A trapped particle with a non-parabolic dispersion

(a) A particle in three dimensions has the energy K + r², with ħ = 1 and K = p⁴ − 4p³ + p², where p is the size of its momentum. Enclose its lowest level, written E₀.
(b) Enclose its lowest level with angular momentum ℓ = 1, written E₀. The rest is as in (a).

Bounds are rounded outwards (lower ones down, upper ones up). Gaps and percentages come from the rounded numbers as printed.

(a) In momentum space the trap acts as the kinetic energy and K as the potential. Renaming p as r gives H = −∇² + V. Here V = r⁴ − 4r³ + r². The ground state has no node, so work among radial states. Here ∇²ψ = ψ″ + 2ψ′/r, with weight r².

For real W(r), integrating ‖ψ′ + Wψ‖² by parts gives H = A†A + U, with A = d/dr + W and U = V + div W − W², where div W = W′ + 2W/r (it is enough to treat ψ that vanish near r = 0). As A†A ≥ 0, E₀ ≥ inf U, and a number lies under U if the difference can be written with no negative term.

With W = ar², U = (1 − a²)r⁴ − 4r³ + r² + 4ar, and inf U is largest near a = 0.0878. For W = r²/6,
  div W = 2r/3 and W² = r⁴/36
  U = 35r⁴/36 − 4r³ + r² + 2r/3
  U + 277/15 = 35r⁴/36 − 4r³ + r² + 2r/3 + 277/15 = (35/36)(r² − 72r/35 − 12/5)² + (163/105)(r − 469/163)² + 12/815 ≥ 0
so E₀ ≥ −277/15 > −18.47.

With W = br² + ar, U = (1 − b²)r⁴ − (2ab + 4)r³ + (1 − a²)r² + 4br + 3a, and inf U is largest near a = −2.60 and b = 1.00. For W = r² − 8r/3,
  div W = 4r − 8 and W² = r⁴ − 16r³/3 + 64r²/9
  U = 4r³/3 − 55r²/9 + 4r − 8
  U + 233/15 = 4r³/3 − 55r²/9 + 4r + 113/15 = (4/3)r(r − 8/3)² + (r − 74/27)² + 79/3645 ≥ 0
so E₀ ≥ −233/15 > −15.54.

Upper bound. The mean energy of any trial state is at least E₀. Take ψ = φ = r²⁶ e^(−10r), so that ψ′/φ = 26/r − 10. Averaging over the normalized φ², ⟨rⁿ⁺¹⟩/⟨rⁿ⟩ = (n + 55)/20, so ⟨1/r²⟩ = 200/1431, ⟨1/r⟩ = 10/27, ⟨r²⟩ = 77/10, ⟨r³⟩ = 4389/200 and ⟨r⁴⟩ = 127281/2000. Then
  kinetic = ⟨100 − 520/r + 676/r²⟩ = 100 − 5200/27 + 135200/1431 = 100/53
  potential = ⟨r⁴ − 4r³ + r²⟩ = 127281/2000 − 4389/50 + 77/10 = −32879/2000
and E₀ ≤ 100/53 − 32879/2000 < −14.55.

So −15.54 ≤ E₀ ≤ −14.55, a gap of 26% of the zero-point energy (3.74). Numerically (uncertified) E₀ ≈ −14.766. On the same scale the lower bounds −18.47 and −15.54 miss it by 99% and 21%, and the upper by 5.8%.

(b) Here V = r⁴ − 4r³ + r². Writing ψ = rYf(r), with Y a spherical harmonic, makes f a radial function in 5 dimensions, with ∇²f = f″ + 4f′/r and weight r⁴.

For real W(r), integrating ‖f′ + Wf‖² by parts gives H = A†A + U, with A = d/dr + W and U = V + div W − W², where div W = W′ + 4W/r (it is enough to treat f that vanish near r = 0).

With W = ar², U = (1 − a²)r⁴ − 4r³ + r² + 6ar, and inf U is largest near a = 0.130. For W = r²/5,
  div W = 6r/5 and W² = r⁴/25
  U = 24r⁴/25 − 4r³ + r² + 6r/5
  U + 107/6 = 24r⁴/25 − 4r³ + r² + 6r/5 + 107/6 = (24/25)(r² − 25r/12 − 7/3)² + (122/93)(r − 31/10)² + 7r²/4650 ≥ 0
so E₀ ≥ −107/6 > −17.84.

With W = br² + ar, U = (1 − b²)r⁴ − (2ab + 4)r³ + (1 − a²)r² + 6br + 5a, and inf U is largest near a = −2.49 and b = 1.00. For W = r² − 5r/2,
  div W = 6r − 25/2 and W² = r⁴ − 5r³ + 25r²/4
  U = r³ − 21r²/4 + 6r − 25/2
  U + 373/25 = r³ − 21r²/4 + 6r + 121/50 = (r − 14/5)²(r + 1/20) + (3/10)(r − 13/5)² ≥ 0
so E₀ ≥ −373/25 = −14.92.

Upper bound. Take f = φ = r²⁵ e^(−10r), so that f′/φ = 25/r − 10. Averaging over the normalized φ², ⟨rⁿ⁺¹⟩/⟨rⁿ⟩ = (n + 55)/20, so ⟨1/r²⟩ = 200/1431, ⟨1/r⟩ = 10/27, ⟨r²⟩ = 77/10, ⟨r³⟩ = 4389/200 and ⟨r⁴⟩ = 127281/2000. Then
  kinetic = ⟨100 − 500/r + 625/r²⟩ = 100 − 5000/27 + 125000/1431 = 3100/1431
  potential = ⟨r⁴ − 4r³ + r²⟩ = 127281/2000 − 4389/50 + 77/10 = −32879/2000
and E₀ ≤ 3100/1431 − 32879/2000 < −14.27.

So −14.92 ≤ E₀ ≤ −14.27, a gap of 16% of the height above the bottom of the well (4.03). Numerically (uncertified) E₀ ≈ −14.478. On the same scale the lower bounds −17.84 and −14.92 miss it by 83% and 11%, and the upper by 5.2%.